A particle in a polyomino of 15 squares with three partitions

· · · · A
B C D E F
G H I J K
L M N O ·

A to O are unit squares. Walls of zero thickness stand between E and J, between I and N and between L and M. Bound the lowest eigenvalue λ of the continuum −∇² in the lettered region, with ψ = 0 on its walls. Is the five-point finite-difference eigenvalue a bound here?

Bounds are rounded outwards (lower ones down, upper ones up). Gaps and percentages come from the printed bounds.

Enlarging the region lowers λ, so the enclosing 5×4 box gives λ ≥ π²(1/25 + 1/16) ≥ 1.011. Rounding it into a disc of the same area 15 also lowers it (Faber–Krahn), so λ ≥ 2.4048²π/15 ≥ 1.211. Along a wall-to-wall chord of length ℓ, the kinetic energy is at least π²/ℓ² per unit probability. Summed over the axis-parallel chords through a point, 1/ℓ² is 1/25 + 1/9 = 34/225 in B, C, F, G, H and K; 1/9 + 1/9 = 2/9 in M; 1/25 + 1/4 = 29/100 in D, I and J; 1/9 + 1/4 = 13/36 in O; 1/25 + 1 = 26/25 in E; 1/9 + 1 = 10/9 in A, L and N. So λ ≥ 34π²/225 ≥ 1.491.

The inscribed 3×2 rectangle BCDGHI gives λ ≤ 13π²/36 ≤ 3.565. A better trial state mixes the normalized ground states of four rectangles, each extended by zero: u₁ on BCDGHI (3×2, level 3.565), u₂ on GHIJK (5×1, level 10.27), u₃ on BGL (1×3, level 10.97) and u₄ on CHM (1×3, level 10.97). Where they overlap, (∫uᵢuⱼ, ∫∇uᵢ·∇uⱼ) is (0.439, 1.26) for u₁u₂; (0.290, 0.637) for u₁u₃; (0.580, 1.28) for u₁u₄; (0.124, 0.187) for u₂u₃; (0.326, 0.488) for u₂u₄. These are rounded to the safe side, and ψ = 20u₁ + u₂ + u₃ + 2u₄ has ∫ψ² ≥ 483.112 and ∫|∇ψ|² ≤ 1671.726, so λ ≤ 3.461.

Hersch's method gives each shared edge its own number p, and adds p∫ψ² over that edge to the energy on one side and −p∫ψ² on the other, which changes nothing in total. Each square then separates into intervals with these Robin coefficients at their ends (∞ at walls), and λ is at least the lowest square's level. The table gives each interval's two coefficients and its ground state, with rounded constants and coordinates measured within the square, and adds up the exact levels, each rounded down.

square | x ends: ground state | y ends: ground state | level ≥
A | (∞, ∞): sin(πx) | (−2.7, ∞): sinh(2.67(1−y)) | 9.869 − 7.153 = 2.716
B | (∞, −0.7): sin(0.921x) | (−0.3, ∞): sin(1.35(1−y)) | 0.847 + 1.829 = 2.676
C | (0.7, 0.3): cos(0.945x − 0.64) | (−0.3, ∞): sin(1.35(1−y)) | 0.892 + 1.829 = 2.721
D | (−0.3, 2.6): sin(0.916(1−x) + 0.34) | (−0.3, ∞): sin(1.35(1−y)) | 0.838 + 1.829 = 2.667
E | (−2.6, −0.4): cosh(2.64(1−x) − 0.15) | (∞, ∞): sin(πy) | −6.951 + 9.869 = 2.918
F | (0.4, ∞): sin(1.79(1−x)) | (−0.9, 2.7): sinh(0.631(1−y) + 0.24) | 3.206 − 0.398 = 2.808
G | (∞, −0.6): sin(1.05x) | (2.7, 0.3): sin(1.33y + 0.46) | 1.108 + 1.777 = 2.885
H | (0.6, 0.7): cos(1.08x − 0.51) | (1.8, 0.3): cos(1.22y − 0.98) | 1.168 + 1.482 = 2.650
I | (−0.7, 1.4): sinh(0.477(1−x) + 0.36) | (∞, 0.3): sin(1.74y) | −0.228 + 3.032 = 2.804
J | (−1.4, 1.4): exp(−1.4x) | (1.6, ∞): sin(2.20(1−y)) | −1.960 + 4.838 = 2.878
K | (−1.4, ∞): sinh(1.14(1−x)) | (∞, 0.9): sin(1.99y) | −1.301 + 3.978 = 2.677
L | (∞, ∞): sin(πx) | (∞, −2.7): sinh(2.67y) | 9.869 − 7.153 = 2.716
M | (∞, 2.5): sin(2.38x) | (∞, −1.8): sinh(1.68y) | 5.667 − 2.819 = 2.848
N | (−2.5, −1.7): cosh(2.63(1−x) − 0.77) | (∞, ∞): sin(πy) | −6.894 + 9.869 = 2.975
O | (1.7, ∞): sin(2.22(1−x)) | (∞, −1.6): sinh(1.43y) | 4.944 − 2.031 = 2.913

Hence λ ≥ 2.650, set by H. Subdividing tightens this. Each row below uses the optimal p on its grid for the lower bound, and Rayleigh–Ritz with piecewise biquadratic functions for the upper one. Graded parts grow as 1:3:5:… from both ends.

parts per side | numbers p | functions | lower | upper | gap/upper | time
1 | 18 | 35 | 2.729 | 3.136 | 13% | 10 ms
2 equal | 96 | 191 | 2.816 | 3.073 | 8.4% | 30 ms
4 equal | 432 | 863 | 2.899 | 3.042 | 4.7% | 60 ms
8 equal | 1824 | 3647 | 2.950 | 3.026 | 2.5% | 0.2 s
8 graded | 1824 | 3647 | 2.983 | 3.015 | 1.1% | 0.2 s
16 graded | 7488 | 14975 | 3.0014 | 3.0114 | 0.33% | 1.1 s

The certificate's 2.650 closes 76% of the gap between the chords' 1.491 and the upper bound 3.0114.

On a box, the five-point Laplacian always underestimates λ. On this region it gives, in floating point:

spacing | inner points | eigenvalue | verdict
1/2 | 35 | 3.1867 | too high
1/3 | 98 | 3.1685 | too high
1/4 | 191 | 3.1430 | too high
1/6 | 467 | 3.1075 | too high
1/8 | 863 | 3.0863 | too high
1/12 | 2015 | 3.0629 | too high
1/16 | 3647 | 3.0505 | too high
1/24 | 8351 | 3.0375 | too high

So it is not a lower bound here.